An electron and a repulsive charge in a hard sphere with a trigonal field

In atomic units and without spin, H = ½p² + 1/r + 30(x³ − 3xy²) in the continuum ball r < 1, with ψ = 0 at its wall. Enclose E, the lowest level with L_z ≡ 1 mod 3 and even parity in z. Levels are counted within that sector.

Bounds are rounded outwards (lower ones and floors down, upper ones up). Gaps come from the printed numbers.

Split off U = 30(x³ − 3xy²), which is at least −30 in the ball. The rest separates, and local energies bound its first levels:
level | orbital (m) | at least | with U = −30
1 | 2p (1) | 11.92 | −18.08
2 | 3d (−2) | 18.23 | −11.77
3 | 4f (1) | 25.92 | −4.08
4 | 3p (1) | 32.17 | 2.17
5 | 5g (−2) | 34.91 | 4.91
6 | 5g (4) | 34.91 | 4.91
7 | 4d (−2) | 43.38 | 13.38
8 | 6h (−5) | 45.15 | 15.15
9 | 6h (1) | 45.15 | 15.15
10 | 5f (1) | 56.11 | 26.11

Try f = r(1 − r)Y(1, 1), where Y(ℓ, m) are normalized spherical harmonics with Condon–Shortley signs.
  (x³ − 3xy²)Y(1, 1) = r³[−(6√5/35)Y(2, −2) − (4√105/105)Y(4, 4) + (2√15/105)Y(4, −2)], and ⟨r³⟩ = 7/24.
With ⟨½p²⟩ = 21/2 and ⟨1/r⟩ = 7/4, E ≤ 10.5 + 1.75 ≤ 12.25, and the variance is 62.00. Temple's bound E ≥ ⟨H⟩ − variance/(ρ − ⟨H⟩) needs a floor ρ under level 2 but above ⟨H⟩, and −11.77 is too low.

To raise it, replace U by sU − 30(1 − s), so that every level rises with s. A floor ρ for one level then stays valid at larger s. There, each negative root of (H − ρ)v = μ(H − ρ)²v in a basis gives a floor ρ + 1/μ for one of the levels below (Lehmann). With 225 polynomials, and each s chosen beforehand from their Ritz values:
s | floor used | new floors, from level 1 | seconds, given the matrices
0.3 | 26.11 for level 10 | −9.29, −2.75, 4.81, 10.83, 13.85, 14.20, 21.97, 24.04, 24.58 | 0.02
0.35 | 24.04 for level 8 | −7.86, −1.25, 6.27, 12.23, 15.32, 15.79, 23.35 | 0.02
0.55 | 23.35 for level 7 | −2.28, 4.77, 12.04, 17.73, 21.19, 22.20 | 0.02
0.65 | 21.19 for level 5 | 0.45, 7.78, 14.89, 20.46 | 0.02
0.8 | 20.46 for level 4 | 4.47, 12.28, 19.12 | 0.02
1 | 19.12 for level 3 | 9.68, 18.27 | 0.02
With ρ = 18.27 as the floor for level 2, the single function f gives about 12.250 − 62.00/6.02, so E ≥ 1. Three orthogonal functions, each normalized, do better:
function | row of H | row of H² | coefficient
r(1 − r)Y(1, 1) | 12.250, −3.779, −4.097 | 212.07, −140.30, −234.33 | 10
r²(1 − r)Y(2, −2) | −3.779, 19.500, 0 | −140.30, 563.94, 37.57 | 2
r⁴(1 − r)Y(4, 4) | −4.097, 0, 40.300 | −234.33, 37.57, 2584.42 | 1
That mixture has ⟨H⟩ ≈ 1110.2/105 ≈ 10.573, ⟨H²⟩ ≈ 15898.86/105 ≈ 151.42 and variance 39.6, so 5.4 ≤ E ≤ 10.6.

Lehmann's lower bound is Temple's for the best mixture. Here it and Ritz's upper bound use polynomials in r, x, y and z that vanish at the wall, and Δ ≈ 8.59 is the distance to level 2.
degree | functions | Lehmann from 18.27 | Ritz | gap/Δ | seconds, given the matrices
2 | 1 | 1 | 13 | 1.4 | 0.004
3 | 3 | 7.3 | 10.7 | 0.40 | 0.004
4 | 6 | 8.2 | 10.5 | 0.27 | 0.004
5 | 11 | 8.8 | 10.0 | 0.14 | 0.004
6 | 18 | 9.58 | 9.74 | 0.019 | 0.004
8 | 39 | 9.631 | 9.695 | 0.0075 | 0.005
10 | 72 | 9.6868 | 9.6891 | 2.7e-4 | 0.007
12 | 120 | 9.68866 | 9.68886 | 2.3e-5 | 0.01
15 | 225 | 9.6888443 | 9.6888459 | 1.9e-7 | 0.03
The first floor, −11.77, is below E itself.

The best function has ⟨x³ − 3xy²⟩ ≈ −0.144 (f has 0), and its largest weights are 0.7964 on Y(1, 1), 0.1701 on Y(2, −2), 0.0222 on Y(4, 4), 0.0055 on Y(3, 1) and 0.0037 on Y(5, −5) (uncertified).

Scaling the applied field:
factor | steps in s | level 2's floor before | after | lower | upper
0.1 | 1 | 15.23 | 18.23 | 11.9031 | 11.9032
0.3 | 2 | 9.23 | 18.25 | 11.7167 | 11.7168
0.7 | 4 | −2.77 | 18.28 | 10.8075 | 10.8076
1 | 6 | −11.77 | 18.27 | 9.6888 | 9.6889
Factor 1.3 was skipped, as level 2's floor would lie barely above E.